Sum-rule bounds on the polarizability of H₂BF

H₂BF is planar (yz), with B–F in that order along the twofold axis z. It has B–H = 1.21 Å, B–F = 1.32 Å and ∠HBF = 118°. Ĥ is the Coulomb Hamiltonian of 8 electrons (8 more are frozen) in 8 orbitals: 1b₂² 1b₁² 5a₁² 2b₂² of Hartree–Fock (RHF) in aug-cc-pVDZ, and the 4 virtual combinations spanning their coupled response to an electric field along x. Its rounded integrals define a finite-basis problem, not the continuum one. Energies are in Eh, with totals counted from E(RHF) = −125.333 Eh. The Fock levels are 1b₂ −0.707 (80% on F), 1b₁ −0.677 (92% on F), 5a₁ −0.626 (44% on H), 2b₂ −0.485 (53% on H), v₁ 0.121, v₂ 0.324, v₃ 0.385 and v₄ 0.998. Percentages are uncertified weights of orbitals on sets of like atoms and, below, of vectors in excitations i → a of the RHF determinant (only the largest are listed).

ψ is the lowest of 468 ¹A₁ states (in C₂v). An excited state n, at ω above it, has strength s = |⟨n|X|ψ⟩|², where X sums the electrons' coordinates. Bound α_xx = 2Σs/ω in atomic units, from the sums m_k = Σsωᵏ, which are expectation values in ψ, and a sharp floor under ω. Bounds are rounded outwards. Widths are taken from the printed bounds; other table entries, intermediate steps and diagnostics use unrounded values.

X takes ψ into 432 excited ¹B₁ states, as 30% 5a₁ → v₁, 25% 1b₁ → v₃ and 24% 2b₂ → v₂. The lowest (98% 5a₁ → v₁) has ω ≥ Δ = 0.479. Both ψ and Δ come from an untimed diagonalization, and are then verified. The sums are m₀ = 3.84692, m₁ = 2.76727, m₂ = 2.26886 and m₃ = 2.13311. Putting every ω at Δ gives Unsöld's α_xx ≤ 2m₀/Δ = 7.6938/0.479 ≈ 16.1. The mean is a₁ = m₁/m₀ = 0.71935, so by convexity α_xx ≥ 7.6938/0.71935 ≈ 10.6. With the variance b₁² = m₂/m₀ − a₁² ≈ 0.07233, the worst case is a 2×2 matrix with elements a₁, b₁ and a* that has one level at Δ. That needs a* = 0.479 + 0.07233/(0.71935 − 0.479) ≈ 0.7799, so α_xx ≤ 7.6938/(0.71935 − 0.07233/0.7799) ≈ 12.3. From m₃ the true element is a₂ ≈ 1.081, and 7.6938/(0.71935 − 0.07233/1.081) ≈ 11.79 is a lower bound again. In general the sums through m_2k fix k Lanczos steps, and α_xx = 2m₀/(a₁ − b₁²/(a₂ − b₂²/…)). As the derivatives of 1/ω alternate in sign, this is too low when cut off after a_k (Gauss), and too high when closed by the a* that puts a pole at Δ (Radau):
k | a_k | b_k | a* | α_xx ≥ | ≤ | width/middle
1 | 0.7193 | 0.2689 | 0.7799 | 10.6 | 12.3 | 15%
2 | 1.081 | 0.3375 | 0.8569 | 11.79 | 11.97 | 1.5%
3 | 1.489 | 0.9727 | 1.975 | 11.884 | 11.935 | 0.43%
4 | 2.739 | 1.099 | 2.060 | 11.915 | 11.929 | 0.12%
5 | 2.849 | 1.047 | 1.870 | 11.9240 | 11.9269 | 0.024%

The 5 steps take 0.5 ms. At k = 2, Gauss puts the rounded strengths 2.997 at 0.576 and 0.850 at 1.225, and Radau 1.579 at 0.479, 1.877 at 0.780 and 0.391 at 1.398. The uncertified spectrum's main lines are 1.18 at 0.480 (98% 5a₁ → v₁), 0.594 at 0.562 (98% 2b₂ → v₂) and 0.872 at 0.722 (94% 1b₁ → v₃). Radau's pole at Δ gives 55% of its bound, and the real level 41% of α_xx. The upper side has 22% of the unrounded slack. The oscillator strengths sum to 2m₁ = 5.53, against 8 active electrons.

For comparison, coupled Hartree–Fock with all electrons and all of aug-cc-pVDZ gives α_xx = 13.1 (uncertified). At a frequency ν < 0.479, 2/ω becomes 1/(ω − ν) + 1/(ω + ν). At k = 5, the ν² coefficient of α_xx lies in [35.70, 35.88], and α_xx(ν) in:
ν | k = 1 | k = 2 | k = 5
0.14 | [11.1, 13.2] | [12.46, 12.75] | [12.6759, 12.6838]
0.29 | [12.7, 17.8] | [15.4, 16.6] | [16.242, 16.321]
0.43 | [16.6, 50.1] | [25.0, 41.5] | [34.3, 38.4]

Changing B–F from 1.32 Å, with new orbitals:
B–F | Δ | m₀ | a₁ | b₁ | α_xx at k = 1 | at k = 5
1.10 Å | 0.493 | 4.002 | 0.7475 | 0.309 | [10.7, 12.6] | [12.2793, 12.2817]
1.50 Å | 0.486 | 3.563 | 0.7165 | 0.244 | [9.94, 11.20] | [10.8591, 10.8611]

So α_xx falls at each step from 1.10 Å to 1.50 Å.